TM gap above band 8 of a centred rectangular photonic crystal of round rods, with plane group c2mm

Light in the plane of an infinite crystal obeys −∇²E = (2πν)² εE, for the field perpendicular to the plane, where ν is 1 over the vacuum wavelength. The cell is spanned by perpendicular vectors of lengths 1 and 0.8, with the extra translation (1/2, 1/2). With centres in fractional coordinates, ε = 12 in discs of radius 0.07 centred at (0, 0.2) and (0, 0.8); ε = 12 in discs of radius 0.03 centred at (1/4, 0) and (1/4, 1/2); and ε = 1 elsewhere. Bound max ν₈(k) and min ν₉(k) over the Brillouin zone.

Bounds, including that on |k|, are rounded outwards (lower ones down, upper ones up). So are the percentages that bound gap/midgap, which come from the printed bounds on ν.

Wave vectors are listed in the reciprocal basis, so exp(2πi G·r) is periodic for integers G = (h, j) with h + j even, and |G|² = h² + 1.5625j². The discs fill f = 4×π×0.07²/0.8 ≈ 0.07697 and 4×π×0.03²/0.8 ≈ 0.01414 of the cell. So ε has mean 2.002 and Fourier coefficients 11 × Σ f F S, where F = 2J₁(x)/x at x = 2π|G| × radius, and S is the mean of exp(−2πi G·r) over the centres. These are the first few, with each entry calculated from unrounded values:

G | G² | x | F | S | coefficient
(1, 1) | 2.5625 | 0.70, 0.30 | 0.939, 0.989 | 0.309, 0 | 0.246
(2, 0) | 4 | 0.88, 0.38 | 0.906, 0.982 | 1, −1 | 0.615
(0, 2) | 6.25 | 1.10, 0.47 | 0.856, 0.972 | −0.809, 1 | −0.435
(2, 2) | 10.25 | 1.41, 0.60 | 0.772, 0.955 | −0.809, −1 | −0.677
(3, 1) | 10.5625 | 1.43, 0.61 | 0.765, 0.954 | 0.309, 0 | 0.200
(1, 3) | 15.0625 | 1.71, 0.73 | 0.677, 0.935 | −0.809, 0 | −0.464
(4, 0) | 16 | 1.76, 0.75 | 0.660, 0.931 | 1, 1 | 0.703

Write [g] for a function's matrix in the kept plane waves. Ritz's method, with [ε], gives upper bounds. By Cauchy–Schwarz, multiplication by a positive g is at least the operator that is [1/g]⁻¹ on those waves and 0 on the rest. Apply that to g = c − ε, with a constant c > 12. The omitted waves then decouple and see ε = c. So replacing [ε] by c − [1/g]⁻¹ gives lower bounds, so long as each omitted wave has |k + G|² ≥ cν².

Symmetry and time reversal leave 1/4 of the zone, a quadrilateral with corners Γ = (0, 0), (1, 0), (1, 9/50) and (0, 41/50). There |k| ≤ 1.025, so c = (least omitted |G| − 1.025)²/1.95², rounded down, serves up to ν = 1.95. Where a coarse search puts the edges:

waves | next G² | c | ν₈ at (1/2, 0) | ν₉ at (1, 0) | time
17 | 15.0625 | 2.14 | ≤ 1.958, no lower bound | ≤ 2.024, no lower bound | 4 ms
41 | 36 | 6.5 | ≤ 1.757, no lower bound | ≤ 1.798, no lower bound | 6 ms
131 | 104 | 22.1 | [1.497, 1.562] | [1.682, 1.702] | 45 ms
349 | 281 | 65.1 | [1.544, 1.555] | [1.6953, 1.6980] | 0.4 s

With 349 waves, the symmetry points and corners have:

k | vacuum ν² | ν₈ | ν₉
Γ | 0, 41/16 (×4), 4 (×2), 25/4 (×2) | [1.543, 1.554] | [1.807, 1.816]
(1/2, 1/2) | 0.64 (×2), 2.64 (×2), 3.77 (×2), 5.77 (×2), 6.64 (×2) | [1.525, 1.538] | [1.794, 1.801]
(1, 0) | 1 (×2), 25/16 (×2), 89/16 (×4), 29/4 (×4) | [1.535, 1.548] | [1.695, 1.698]
(1, 9/50) | 1.05 (×3), 2.18, 5.05 (×2), 6.18 (×4) | [1.530, 1.543] | [1.721, 1.725]

The quadratic form is convex in k. So on a triangle, the top Ritz value in the centre's eight lowest states is greatest at a corner, and bounds ν₈ from above. Five triangles give ν₈ ≤ 1.609:

corners | its ν there
Γ, (1/2, 9/100), (1/2, 1/2) | 1.593, 1.562, 1.586
Γ, (1/2, 1/2), (0, 41/100) | 1.602, 1.589, 1.518
Γ, (1, 0), (1, 9/50) | 1.609, 1.581, 1.587
(0, 41/100), (1/2, 1/2), (0, 41/50) | 1.524, 1.565, 1.567
(1/2, 9/100), (1, 9/50), (1/2, 1/2) | 1.579, 1.567, 1.553

For ν₉, take the lower-bound form, replace it by its tangent in k at the centre, and add a large penalty, of rank eight, on its own eight lowest states there. The least eigenvalue is then at most ν₉², and concave in k, so it's least at a corner. Five triangles give ν₉ ≥ 1.642:

corners | its ν there
Γ, (1/2, 9/100), (1/2, 1/2) | 1.766, 1.753, 1.734
Γ, (1/2, 1/2), (0, 41/100) | 1.762, 1.735, 1.801
Γ, (1, 0), (1, 9/50) | 1.708, 1.642, 1.654
(0, 41/100), (1/2, 1/2), (0, 41/50) | 1.792, 1.767, 1.672
(1/2, 9/100), (1, 9/50), (1/2, 1/2) | 1.733, 1.669, 1.773

Now bisect the worst cell repeatedly, each half keeping its parent's bound if that is better.

triangles | max ν₈ ≤ | min ν₉ ≥ | gap/midgap ≥ | time
2 + 2 | 1.645 | 1.553 | not proved | 0.2 s
5 + 5 | 1.609 | 1.642 | 2.0% | 0.6 s
20 + 20 | 1.567 | 1.689 | 7.4% | 2.7 s
80 + 80 | 1.555 | 1.695 | 8.6% | 9.9 s
240 + 80 | 1.555 | 1.695 | 8.6% | 14 s

So 1.555 < ν < 1.695 has no TM mode. Conversely ν₈ ≥ 1.544 at (1/2, 0) and ν₉ ≤ 1.698 at (1, 0), which encloses both edges and limits the ratio to 9.6%. Before rounding, the cutoff's uncertainty in those two levels makes up nearly all of the enclosures' combined width. The Ritz states of ν₈ at Γ and ν₉ at (1, 0) hold 86% and 34% of their electric energy where ε = 12.

With 143 waves and other sizes:

radius | max ν₈ | min ν₉
0.055, 0.015 | [1.758, 1.976] | [1.759, 1.962]
0.065, 0.025 | [1.530, 1.680] | [1.690, 1.723]
0.075, 0.035 | [1.381, 1.475] | [1.649, 1.681]
0.085, 0.045 | [1.256, 1.334] | [1.576, 1.634]